Completing the square for a three-term power-law potential in four dimensions

(a) A particle in four dimensions has H = −∇² + V with V = r³/4 + r/2 + 1/r (ħ²/2m = 1). E₀ is its lowest energy with angular momentum ℓ = 3. Bound E₀ from below by factorizing H, and from above by a trial state.
(b) As in (a), with V = r³/2 + r/2 + 1/r.
(c) As in (a), with V = 9r³ + r/2 + 1/r.

Bounds are rounded outwards (lower ones down, upper ones up). Gaps, and the percentages by which bounds miss, come from the rounded numbers as printed.

(a) Writing ψ = r³Yf(r), with Y a spherical harmonic, makes f a radial function in 10 dimensions, with ∇²f = f″ + 9f′/r and weight r⁹.

For real W(r), integrating ‖f′ + Wf‖² by parts gives H = A†A + U, with A = d/dr + W and U = V + div W − W², where div W = W′ + 9W/r (it is enough to treat f that vanish near r = 0). As A†A ≥ 0, E₀ ≥ inf U, and a number lies under U if the difference can be written with no negative term.

With W = ar, U = r³/4 − a²r² + r/2 + 10a + 1/r, and inf U is largest near a = 0.961. For W = 19r/20,
  div W = 19/2 and W² = 361r²/400
  U = r³/4 − 361r²/400 + r/2 + 19/2 + 1/r
  r(U − 28/3) = r⁴/4 − 361r³/400 + r²/2 + r/6 + 1 = r(r − 11/5)²(r/4 + 79/400) + (159/1000)(r − 5/2)² + 173r/30000 + 1/160 ≥ 0
so E₀ ≥ 28/3 > 9.333.

Upper bound. The mean energy of any trial state is at least E₀. The state f = e^(−a²r²/2) has ⟨rⁿ⁺²⟩/⟨rⁿ⟩ = (n + 10)/(2a²) and ⟨r⟩ = 315√π/(256a), and kinetic energy 5a². So ⟨H⟩ = 5a² + 3465√π/(2048a³) + 315√π/(512a) + 35√π·a/128, which has a minimum near a = 0.992, and a = 1 gives E₀ ≤ 5 + 3465√π/2048 + 315√π/512 + 35√π/128 = 5 + 5285√π/2048 < 9.574.

So 9.333 ≤ E₀ ≤ 9.574, a gap of 3.1% of the height above the bottom of the well (7.82). Numerically (uncertified) E₀ ≈ 9.5614. On the same scale the lower bound misses it by 2.9%, and the upper by 0.16%. In the numerical state, ⟨A†A⟩ makes up 6% of E₀ − 28/3 and ⟨U − 28/3⟩ the other 94%.

(b) With W = ar, U = r³/2 − a²r² + r/2 + 10a + 1/r, and inf U is largest near a = 1.25. For W = 5r/4,
  div W = 25/2 and W² = 25r²/16
  U = r³/2 − 25r²/16 + r/2 + 25/2 + 1/r
  r(U − 47/4) = r⁴/2 − 25r³/16 + r²/2 + 3r/4 + 1 = (r − 2)²(r²/2 + 7r/16 + 1/4) ≥ 0
so E₀ ≥ 47/4 = 11.75.

Upper bound. The state f = e^(−a²r²/2) has ⟨rⁿ⁺²⟩/⟨rⁿ⟩ = (n + 10)/(2a²) and ⟨r⟩ = 315√π/(256a), and kinetic energy 5a². So ⟨H⟩ = 5a² + 3465√π/(1024a³) + 315√π/(512a) + 35√π·a/128, which has a minimum near a = 1.13, and a = 9/8 gives E₀ ≤ 405/64 + 385√π/162 + 35√π/64 + 315√π/1024 < 12.055.

So 11.750 ≤ E₀ ≤ 12.055, a gap of 3.0% of the height above the bottom of the well (10.1). Numerically (uncertified) E₀ ≈ 12.0381. On the same scale the lower bound misses it by 2.9%, and the upper by 0.17%. In the numerical state, ⟨A†A⟩ makes up 6% of E₀ − 47/4 and ⟨U − 47/4⟩ the other 94%.

(c) With W = ar, U = 9r³ − a²r² + r/2 + 10a + 1/r, and inf U is largest near a = 3.89. For W = 4r,
  div W = 40 and W² = 16r²
  U = 9r³ − 16r² + r/2 + 40 + 1/r
  r(U − 271/8) = 9r⁴ − 16r³ + r²/2 + 49r/8 + 1 = r(r − 6/5)²(9r + 28/5) + (49/50)(r − 1)² + 21r/1000 + 1/50 ≥ 0
so E₀ ≥ 271/8 > 33.87.

Upper bound. The state f = e^(−a²r²/2) has ⟨rⁿ⁺²⟩/⟨rⁿ⟩ = (n + 10)/(2a²) and ⟨r⟩ = 315√π/(256a), and kinetic energy 5a². So ⟨H⟩ = 5a² + 31185√π/(512a³) + 315√π/(512a) + 35√π·a/128, which has a minimum near a = 2.00, and a = 2 gives E₀ ≤ 20 + 31185√π/4096 + 315√π/1024 + 35√π/64 < 35.01.

So 33.87 ≤ E₀ ≤ 35.01, a gap of 3.6% of the height above the bottom of the well (31.7). Numerically (uncertified) E₀ ≈ 34.956. On the same scale the lower bound misses it by 3.4%, and the upper by 0.17%. In the numerical state, ⟨A†A⟩ makes up 4% of E₀ − 271/8 and ⟨U − 271/8⟩ the other 96%.